Rearrangement and entropy for a lopsided well

(a) A particle on the line has H = −d²/dx² + v (ħ²/2m = 1), with v = 2|x| for x < 0 and v = 3x for x > 0. Enclose its lowest energy E₀.
(b) As in (a), with v = 6x in place of 3x.

Bounds are rounded outwards (lower ones down, upper ones up), and the constant 1.018 is rounded down. Gaps and percentages come from the rounded numbers as printed.

(a) The set v < s has the length s/2 + s/3 = 5s/6, as it has for V = 12|x|/5. Symmetric decreasing rearrangement of ψ raises neither the kinetic nor the potential energy when v is replaced by V, so V's ground level is below E₀. By the first zero of Ai′, V's ground level exceeds 1.018·(12/5)^(2/3) > 1.824.

The logarithmic Sobolev inequality and Gibbs's principle give βE₀ ≥ 1 + ln(√(πβ)/Z), where Z = ∫e^(−βv). Here Z = (5/6)/β. At β = 4/5, the entropy bound is E₀ ≥ [1 + (3/2)ln(4/5) + ln((6/5)√π)]/(4/5) > 1.774.

Join exp(−x²/(2α²)) on the left to exp(−x²/(2δ²)) on the right. The joined Gaussian has the energy 1/(2αδ) + (2α² + 3δ²)/(√π·(α + δ)), and α = 1 and δ = 3/4 give E₀ ≤ 2/3 + 59/(28√π) < 1.856.

So 1.824 ≤ E₀ ≤ 1.856, a gap of 1.7% of the zero-point energy. Numerically (uncertified) E₀ ≈ 1.8345. On the same scale the lower bounds 1.824 and 1.774 miss it by 0.57% and 3.3%, and the upper by 1.2%.

(b) The set v < s has the length s/2 + s/6 = 2s/3, as it has for V = 3|x|. By the first zero of Ai′, V's ground level exceeds 1.018·3^(2/3) = 509·3^(2/3)/500 > 2.117.

Here Z = (2/3)/β. At β = 3/4, the entropy bound is E₀ ≥ [1 + (3/2)ln(3/4) + ln((3/2)√π)]/(3/4) > 2.061.

The joined Gaussian has the energy 1/(2αδ) + (2α² + 6δ²)/(√π·(α + δ)), and α = 5/4 and δ = 1/2 give E₀ ≤ 4/5 + 37/(14√π) < 2.292.

So 2.117 ≤ E₀ ≤ 2.292, a gap of 8.0% of the zero-point energy. Numerically (uncertified) E₀ ≈ 2.1856. On the same scale the lower bounds 2.117 and 2.061 miss it by 3.1% and 5.7%, and the upper by 4.9%.